A one-dimensional mixture of one Bose gas and one Fermi gas with contact repulsion

Spinless particles fill an infinite line, with ħ = 1, total density 1 and pair potentials λc δ(x − x′). We bound the ground-state energy per particle, E, at λ = 0.05, 0.1, 0.5 and 5.

Species | Density | Mass | c with A | c with B
A (boson) | 0.4 | 1 | 8 | 1
B (fermion) | 0.6 | 2 | 1 | –

Bounds on E and e(γ) are rounded outwards (lower ones down, upper ones up). Gaps come from the printed numbers.

A Lieb–Liniger gas of density n, inverse mass μ and coupling g has the energy density μn³e(γ)/2, with γ = g/(μn). Here e rises from γ at weak coupling to π²/3, and is enclosed from its integral equation, at the unrounded γ. The lowest state of any symmetry is bosonic, so this is a lower bound for any set of species that share μ and g. Split H into such pieces, where the μ's of those that hold a species add to at most its 1/mass, and the g's of those that hold a pair to at most its λc. The pieces' energies add to a lower bound. Like fermions never meet, so their coupling counts as ∞.

λ | Piece | n | μ | g | γ | e(γ) ≥ | Energy
0.05 | AB | 1 | 0.013 | 0.05 | 3.85 | 1.5522 | 0.01009
0.05 | A | 0.4 | 0.987 | 0.35 | 0.887 | 0.58230 | 0.01839
0.05 | B | 0.6 | 0.487 | ∞ | ∞ | 3.2898 | 0.17303
So E ≥ 0.2015.
0.1 | AB | 1 | 0.027 | 0.1 | 3.70 | 1.521 | 0.02053
0.1 | A | 0.4 | 0.973 | 0.7 | 1.80 | 0.9781 | 0.03045
0.1 | B | 0.6 | 0.473 | ∞ | ∞ | 3.289 | 0.16802
So E ≥ 0.2190.
0.5 | AB | 1 | 0.12 | 0.5 | 4.17 | 1.618 | 0.0971
0.5 | A | 0.4 | 0.88 | 3.5 | 9.94 | 2.306 | 0.0649
0.5 | B | 0.6 | 0.38 | ∞ | ∞ | 3.289 | 0.1350
So E ≥ 0.297.
5 | AB | 1 | 0.5 | 5 | 10.0 | 2.310 | 0.578
5 | A | 0.4 | 0.5 | 35 | 175 | 3.215 | 0.051
So E ≥ 0.62.

From above, a group of species shares one Lieb–Liniger wavefunction, with μ averaged over its particles and g over its pairs. Groups that overlap are independent, and add the mean field λc n n′ for each two of their species. Separate domains divide the line; n is then the density inside one, and its energy is weighted by its share.

λ | Group | Domain (share) | n | μ | g | γ | e(γ) ≤ | Energy
0.05 | A | 1 (1) | 0.4 | 1 | 0.4 | 1.00 | 0.6393 | 0.02046
0.05 | B | 1 (1) | 0.6 | 0.5 | ∞ | ∞ | 3.290 | 0.17766
Mean field adds 0.01200, so E ≤ 0.2102.
0.1 | A | 1 (1) | 0.4 | 1 | 0.8 | 2.00 | 1.051 | 0.03363
0.1 | B | 1 (1) | 0.6 | 0.5 | ∞ | ∞ | 3.290 | 0.17766
Mean field adds 0.02400, so E ≤ 0.2353.
0.5 | A | 1 (1) | 0.4 | 1 | 4 | 10.0 | 2.311 | 0.0740
0.5 | B | 1 (1) | 0.6 | 0.5 | ∞ | ∞ | 3.290 | 0.1777
Mean field adds 0.1200, so E ≤ 0.372.
5 | A | 1 (0.45) | 8/9 | 1 | 40 | 45.0 | 3.017 | 0.477
5 | B | 2 (0.55) | 12/11 | 0.5 | ∞ | ∞ | 3.290 | 0.587
So E ≤ 1.07.

Method | λ = 0.05 | λ = 0.1 | λ = 0.5 | λ = 5
E ≥, pieces of one species (0.08 s per λ) | 0.1981 | 0.2112 | 0.251 | 0.27
E ≥, pieces of up to two species (0.03 s) | 0.2015 | 0.2190 | 0.297 | 0.62
E ≤, all independent | 0.2102 | 0.2353 | 0.372 | 1.48
E ≤, one group | 1.1515 | 1.1515 | 1.152 | 1.16
E ≤, all apart | 0.4093 | 0.5033 | 0.804 | 1.07
E ≤, best grouping | 0.2102 | 0.2353 | 0.372 | 1.07
best gap/upper bound | 4.1% | 6.9% | 20% | 42%